Ground-state phase diagram of the Ising model on the stuffed kagome lattice

The infinite stuffed kagome lattice consists of the integer points (x, y), of type A where x and y are both even and B elsewhere, with metric R² = x² + xy + y². Each site has a spin σ = ±1, and H = Σ J σᵢσⱼ, counting each pair once, with couplings labelled by symmetry class.

class | R² | example | pairs per site
1 | 1 | (0,0) to (1,0), A–B | 3/2
1′ | 1 | (1,0) to (0,1), B–B | 3/2
2′ | 3 | (−1,0) to (0,1), B–B | 3/2
3 | 4 | (0,1) to (2,1), B–B, ends share no class-1 neighbours | 3/2

Bound the ground-state energy per site, E₀, for all real J₁, J₁′, J₂′ and J₃.

With spatial averages C = ⟨σᵢσⱼ⟩, the energy per site is E = (3/2)J₁C₁ + (3/2)J₁′C₁′ + (3/2)J₂′C₂′ + (3/2)J₃C₃. An inequality that holds in every state of a small cluster can be averaged over all the cluster's symmetry images. That makes it a linear constraint on these moments in any configuration, periodic or not. Below, a, b, c, … are the values on a cluster's sites, in order, and brackets give the classes of their pairs.

On the triangle a (−1,0), b (0,0), c (0,1) [ab, bc in class 1; ac in 2′], ⟨(a−b+c)²⟩ = 3 − 4C₁ + 2C₂′ ≥ 1, as the sum is odd, so L₁ = 1 − 2C₁ + C₂′ ≥ 0.
On the equilateral triangle a (0,0), b (1,0), c (0,1) [ab, ac in 1; bc in 1′], (b+c−a)² ≥ 1 gives L₂ = 1 − 2C₁ + C₁′ ≥ 0.
On (0,1), (1,1), (2,1) [ab, bc in 1′; ac in 3], (a−b+c)² ≥ 1 gives L₃ = 1 − 2C₁′ + C₃ ≥ 0.
On (1,0), (−1,1), (0,1) [ac, bc in 1′; ab in 2′], (a+b−c)² ≥ 1 gives L₄ = 1 − 2C₁′ + C₂′ ≥ 0.
On (1,0), (0,1), (2,1) [ab in 1′; ac in 2′; bc in 3], (b+c−a)² ≥ 1 gives L₅ = 1 − C₁′ − C₂′ + C₃ ≥ 0.
On the sites of L₅, (a−b+c)² ≥ 1 gives L₆ = 1 − C₁′ + C₂′ − C₃ ≥ 0.
On (1,−1), (−1,0), (0,1) [all pairs in class 2′], (a+b+c)² ≥ 1 gives L₇ = 1 + 3C₂′ ≥ 0.
On the sites of L₅, (a+b−c)² ≥ 1 gives L₈ = 1 + C₁′ − C₂′ − C₃ ≥ 0.
On the sites of L₃, (a+b+c)² ≥ 1 gives L₉ = 1 + 2C₁′ + C₃ ≥ 0.
On (1,0), (0,1), (1,1) [all pairs in class 1′], (a+b+c)² ≥ 1 gives L₁₀ = 1 + 3C₁′ ≥ 0.
On the sites of L₁, (a+b+c)² ≥ 1 gives L₁₁ = 1 + 2C₁ + C₂′ ≥ 0.
On the sites of L₂, (a+b+c)² ≥ 1 gives L₁₂ = 1 + 2C₁ + C₁′ ≥ 0.
On a (1,0), b (0,1), c (1,1), d (2,1), e (1,2) [ab, ac, bc, cd, ce, de in 1′; ad, be in 2′; ae, bd in 3], ⟨(a+b−c+d+e)²⟩ = 5 − 4C₁′ + 4C₂′ + 4C₃ ≥ 1, so L₁₃ = 1 − C₁′ + C₂′ + C₃ ≥ 0.
On the sites of L₁₃, ⟨(a+b+c+d+e)²⟩ = 5 + 12C₁′ + 4C₂′ + 4C₃ ≥ 1, so L₁₄ = 1 + 3C₁′ + C₂′ + C₃ ≥ 0.

These enclose a polytope with 18 vertices. As E is linear, its least value at a vertex bounds E₀ from below.

vertex | k with Lₖ = 0 | C₁ | C₁′ | C₂′ | C₃ | E
I | 1, 2, 3, 4, 5, 6, 8 | 1 | 1 | 1 | 1 | (3J₁ + 3J₁′ + 3J₂′ + 3J₃)/2
II | 1, 2, 6, 7, 8, 10 | 1/3 | −1/3 | −1/3 | 1 | (J₁ − J₁′ − J₂′ + 3J₃)/2
III | 6, 7, 8, 10, 11, 12 | −1/3 | −1/3 | −1/3 | 1 | (3J₃ − J₁ − J₁′ − J₂′)/2
IV | 3, 4, 5, 6, 8, 11, 12 | −1 | 1 | 1 | 1 | (3J₁′ + 3J₂′ + 3J₃ − 3J₁)/2
V | 1, 4, 6, 7 | 1/3 | 1/3 | −1/3 | 1/3 | (J₁ + J₁′ − J₂′ + J₃)/2
VI | 1, 3, 4, 7, 13 | 1/3 | 1/3 | −1/3 | −1/3 | (J₁ + J₁′ − J₂′ − J₃)/2
VII | 2, 9, 10, 14 | 1/3 | −1/3 | 1/3 | −1/3 | (J₁ − J₁′ + J₂′ − J₃)/2
VIII | 1, 2, 7, 10, 14 | 1/3 | −1/3 | −1/3 | 1/3 | (J₁ − J₁′ − J₂′ + J₃)/2
IX | 4, 6, 7, 11 | −1/3 | 1/3 | −1/3 | 1/3 | (J₁′ + J₃ − J₁ − J₂′)/2
X | 3, 4, 7, 11, 13 | −1/3 | 1/3 | −1/3 | −1/3 | (J₁′ − J₁ − J₂′ − J₃)/2
XI | 9, 10, 12, 14 | −1/3 | −1/3 | 1/3 | −1/3 | (J₂′ − J₁ − J₁′ − J₃)/2
XII | 7, 10, 11, 12, 14 | −1/3 | −1/3 | −1/3 | 1/3 | (J₃ − J₁ − J₁′ − J₂′)/2
XIII | 2, 5, 8, 9, 10 | 1/3 | −1/3 | 1 | −1/3 | (J₁ − J₁′ + 3J₂′ − J₃)/2
XIV | 5, 8, 9, 10, 12 | −1/3 | −1/3 | 1 | −1/3 | (3J₂′ − J₁ − J₁′ − J₃)/2
XV | 1, 2, 3, 5, 9, 13, 14 | 1/2 | 0 | 0 | −1 | (3J₁ − 6J₃)/4
XVI | 1, 7, 13, 14 | 1/3 | 0 | −1/3 | −2/3 | (J₁ − J₂′ − 2J₃)/2
XVII | 7, 11, 13, 14 | −1/3 | 0 | −1/3 | −2/3 | (−J₁ − J₂′ − 2J₃)/2
XVIII | 3, 5, 9, 11, 12, 13, 14 | −1/2 | 0 | 0 | −1 | (−3J₁ − 6J₃)/4

Periodic structures realize these:
I: σ = +1 everywhere.
II: σ = −1 only at (0,1), with periods (2,0), (0,2) (4-site cell).
III: σ = −1 only where y ≡ 0 mod 2 (4-site cell).
IV: σ = +1 on type A and σ = −1 on type B.
V: σ = −1 only where y ≡ 1 mod 4 (8-site cell).
VI: σ = −1 only where y ≡ 0, 3 mod 4 (8-site cell).
VII: σ = −1 only at (0,0), (1,0), (1,1), (0,3), with periods (2,0), (−2,4) (8-site cell).
VIII: σ = −1 only at (0,0), (1,0), (1,1), (1,3), with periods (2,0), (−2,4) (8-site cell).
IX: σ = −1 only at (0,0), (0,1), (1,1), (0,2), with periods (2,0), (−2,4) (8-site cell).
X: σ = −1 only at (0,0), (0,1), (1,1), (1,2), with periods (2,0), (−2,4) (8-site cell).
XI: σ = −1 only where 2x + y ≡ 0, 3 mod 4 (8-site cell).
XII: σ = −1 only at (0,0), (1,1), (1,2), (1,3), with periods (2,0), (−2,4) (8-site cell).
XIII: σ = −1 only at (0,0), (0,1), (3,1), (0,2), (1,2), with periods (2,2), (−2,4) (12-site √3×√3 cell).
XIV: σ = +1 only where x − y ≡ 0 mod 3 (12-site √3×√3 cell).
XV: σ = +1 only at (0,0), (1,0), (3,0), (0,1), (3,1), (0,3), (1,3), with periods (4,0), (0,4) (16-site 2×2 cell).
XVI: σ = −1 only at (0,0), (1,0), (3,0), (0,1), (3,1), (0,3), (1,3), (0,4), with periods (2,2), (4,−4) (16-site cell).
XVII: σ = −1 only where 3x + y ≡ 0, 1, 3, 4 mod 8 (16-site cell).
XVIII: σ = +1 only at (0,0), (1,1), (2,1), (1,2), (3,2), (2,3), (3,3), with periods (4,0), (0,4) (16-site 2×2 cell).

As all 18 are realized, the bound is always exact. A realized vertex is a ground state wherever no adjacent vertex (in brackets) is lower, for example:
XVI: J₁′ + J₃ ≥ 0 (VI), 3J₃ ≥ J₁′ (VIII), J₁ + 2J₂′ ≥ 2J₃ (XV), J₁ ≤ 0 (XVII).
XVII: J₁′ + J₃ ≥ 0 (X), 3J₃ ≥ J₁′ (XII), J₁ ≥ 0 (XVI), 2J₂′ ≥ J₁ + 2J₃ (XVIII).
XVIII: 2J₁′ + 2J₂′ + 4J₃ ≥ J₁ (IV), J₁ + 2J₁′ + 4J₃ ≥ 2J₂′ (X), J₁ + 2J₂′ + 4J₃ ≥ 2J₁′ (XI), J₁ + 8J₃ ≥ 2J₁′ + 2J₂′ (XII), J₁ + 6J₂′ + 4J₃ ≥ 2J₁′ (XIV), J₁ ≥ 0 (XV), J₁ + 2J₃ ≥ 2J₂′ (XVII).

The last table starts from the box in which each moment has its own range, and admits the Lₖ by cluster size. It counts the region's vertices and those that a structure realizes. The searches whose results were kept took 0.5 s.

inequalities | vertices | realized | relative volume
none | 16 | 2 | 13.9
up to 3 sites | 16 | 12 | 1.03
up to 5 sites | 18 | 18 | 1.00